A moment bootstrap for the attractive Hubbard model on a chain with four-rings and three sites per cell at n = 1

Spin-½ electrons move on an infinite one-dimensional lattice with sites A, B and C in each cell. Each cell's bonds, with the far end's cell offset in brackets, are of three types:
  α: A–B, A–C
  β: A–A(1)
  γ: B–C(1)
Coordination numbers are 4 for A, and 2 for B and C.

  H = −Σ_bonds t T_ij + Σ_sites (U/2) q_i²,

with T_ij = Σ_σ (c†_iσ c_jσ + h.c.) and q_i = n_i − 1. Here t = 1 and U = −4. There is n = 1 electron per site, and e is the ground-state energy per site. Which families of operators raise the lower bound on e most?

Bounds on e are rounded outwards (lower ones down, upper ones up). Gaps and percentages come from the rounded bounds.

For any operators O_a, the matrix ⟨O_a† O_b⟩ is positive semidefinite. The expectation values (moments) of a ground state averaged over the symmetries of H, particle–hole included, obey this. So the least energy of all symmetric moments that do, and that have the given density, is a lower bound, which a sum of squares certifies. Sites are named by position, so B1 is site B of cell 1. The equations of motion
  [c↑(A1), H] = −[c↑(A0) + c↑(B1) + c↑(C1) + c↑(A2)] − 4(n↓(A1) − ½) c↑(A1),
  [c↑(B0), H] = −[c↑(A0) + c↑(C1)] − 4(n↓(B0) − ½) c↑(B0)
suggest which O to try.

Positive density matrices on single bonds, kept throughout, give e ≥ −3.8481. At that optimum the amplitudes g = ⟨c†_i↑ c_j↑⟩ around site A have Σg² = 4 × 0.4682² ≈ 0.877, above Pauli's limit ⟨n↑⟩(1 − ⟨n↑⟩) = 0.500 × 0.500 ≈ 0.250. Operators are taken from windows: those of radius 0 to 4, counted in bonds, around the site B0 hold 1, 3, 6, 11 and 17 sites. Taking as O every c_i and c†_i in the largest window gives −3.1031. That optimum has Σg² = 2 × 0.246² + 2 × 0.186² ≈ 0.190. The site is empty, spin up, spin down or doubly occupied with probabilities 0.4676, 0.0324, 0.0324 and 0.4676, for which Cauchy–Schwarz allows 0.0324(√0.4676 + √0.4676)² ≈ 0.061, so no state has these moments. Adding b_iσ = (2n_i,−σ − 1)c_iσ gives −2.7647. With windows of radius 0, 1, 2, 3 and 4 this bound is −3.8481, −3.3784, −2.7877, −2.7674 and −2.7647.

Upper bounds come from trial states. Uncorrelated sites, filled at random so as to minimize just the on-site terms, have energy −2. A BCS state (on-site pair amplitudes up to 0.41) gives e ≤ −2.5658. Matrix-product states of bond dimension 16, 40 and 100 give e ≤ −2.6320, −2.6364 and −2.6372. A gap is the distance from a lower bound to −2.6372, relative to the energy −2 + 2.6372 = 0.6372 gained over the uncorrelated sites.

Each round now tries every remaining family and keeps the best. One-site operators fill the window of radius 3, and the others that of radius 2, which has 6 bonds. Here a pair i, j is a bond; a triple i, j, k is any three connected sites; l is two bonds from i; S is the spin. Adjoints and all spin components are included. The 4-site ρ is the density matrix of the sites A0 B0 A1 C1. A ground state also has ⟨[H, O]⟩ = 0, which is tried for number-conserving O of low degree whose equation needs no new moments. Trials above a size limit were skipped. Each entry is the rise of the rounded lower bound, in percent of the distance 0.1275 from −2.7647 to the upper bound, and 0 stands for anything under 0.05.
family | new moments at first | round 1 | round 2 | round 3 | round 4 | round 5 | round 6
{n_i, n_i², S_i, c†_i c_j} | 106 | 0 | 12.5 | 0.5 | 1.4 | 0 | 0
{c_i c_i, c_i c_j} | 37 | 0 | 0 | 0.5 | 0.6 | 0 | 0
q_i c_j | 92 | 11.3 | 14.1 | 4.2 | 5.9 | kept | kept
S_i c_j | 103 | 14.6 | 21.4 | kept | kept | kept | kept
c†_i c_j c_j | 89 | 7.9 | 16.3 | 5.6 | 5.3 | 5.6 | kept
S_i S_j | 24 | 0 | 0 | 0 | 0 | 0 | 0
S_i b_j | 103 | 14.6 | 13.7 | 7.5 | 3.1 | 1.5 | 1.2
c†_i c_j c_k | 558 | 7.3 | 19.8 | 15.5 | kept | kept | kept
q_i q_j c_k | 423 | 0 | 6.6 | 3.7 | not tried | not tried | not tried
c†_i c_l | 60 | 0 | 0 | 0 | 0 | 0 | 0
S_i c_l | 137 | 15.8 | 4.5 | 3.9 | 3.1 | 1.9 | 1.5
S_i S_l | 35 | 0 | 0 | 0 | 0 | 0 | 0
4-site ρ | 260 | 29.4 | kept | kept | kept | kept | kept
⟨[H, O]⟩ = 0 | 0 | 0 | 10.0 | 4.1 | 4.1 | 3.2 | 3.5
Once 4-site ρ is in, the gain from {n_i, n_i², S_i, c†_i c_j} grows from 0% to 12.5%. Once 4-site ρ is in, the gain from c†_i c_j c_k grows from 7.3% to 19.8%. Most of what {n_i, n_i², S_i, c†_i c_j} offered in round 2 is also supplied by S_i c_j. Most of what S_i c_l offered in round 1 is also supplied by 4-site ρ.

In the ladder each row adds to those above it. The last columns are some uncertified means at one optimum. Sums and limits use their unrounded values.
added | moments | largest matrix | seconds for this solve alone | lower bound | gap | q_i² on A | q_i² on B and C | T_ij on α | T_ij on β | T_ij on γ | Σg² | its Cauchy–Schwarz limit
bonds only | 20 | 4 | <0.1 | −3.8481 | 190% | 0.676 | 0.676 | 1.873 | 1.873 | 1.873 | 0.877 | 0.219
c_i | 31 | 17 | <0.1 | −3.1031 | 73% | 0.935 | 0.935 | 0.984 | 0.745 | 0.984 | 0.190 | 0.061
b_i | 66 | 34 | <0.1 | −2.7647 | 20% | 0.801 | 0.853 | 0.805 | 0.659 | 1.013 | 0.135 | 0.160
4-site ρ | 326 | 36 | 0.4 | −2.7272 | 14% | 0.796 | 0.841 | 0.845 | 0.688 | 0.851 | 0.148 | 0.163
S_i c_j | 412 | 46 | 0.5 | −2.6999 | 9.8% | 0.778 | 0.841 | 0.761 | 0.726 | 0.931 | 0.138 | 0.173
c†_i c_j c_k | 998 | 100 | 2 | −2.6802 | 6.7% | 0.775 | 0.847 | 0.744 | 0.703 | 0.913 | 0.131 | 0.174
q_i c_j | 1118 | 112 | 2 | −2.6727 | 5.6% | 0.772 | 0.841 | 0.735 | 0.702 | 0.939 | 0.129 | 0.176
c†_i c_j c_j | 1258 | 124 | 3 | −2.6656 | 4.5% | 0.768 | 0.838 | 0.735 | 0.695 | 0.945 | 0.128 | 0.178
⟨[H, O]⟩ = 0 | 1258 | 124 | 3 | −2.6612 | 3.8% | 0.774 | 0.835 | 0.732 | 0.654 | 0.976 | 0.120 | 0.175
A spin with four neighbours has Σ_j S_i·S_j ≥ −1.5. In the row 'c_i', site A holds a spin with probability 0.065, which allows −0.098, yet the sum is −0.171. The later rows respect this to 0.01 at that site.

From the bound −2.6612 after round 6, leaving out c_i costs 0.0154; c†_i c_j c_k costs 0.0086; q_i c_j costs 0.0079; c†_i c_j c_j costs 0.0074; S_i c_j costs 0.0072; b_i costs 0.0057; 4-site ρ costs 0.0052; ⟨[H, O]⟩ = 0 costs 0.0044.

The gap 0.0240 of the best bound splits among the terms of H by the difference of their uncertified means:
term | coefficient per site | mean in the bound | in the best trial state | part of the gap
q_i² on A | −2/3 | 0.77393 | 0.77126 | 0.0018
q_i² on B and C | −4/3 | 0.83540 | 0.83116 | 0.0057
T_ij on α bonds | −2/3 | 0.73220 | 0.71989 | 0.0082
T_ij on β bonds | −1/3 | 0.65388 | 0.62537 | 0.0095
T_ij on γ bonds | −1/3 | 0.97566 | 0.97930 | −0.0012

Result: −2.6612 ≤ e ≤ −2.6372, a gap of 3.8%. The best mean-field energy found, −2.5658, is too high by 0.0714 to 0.0954.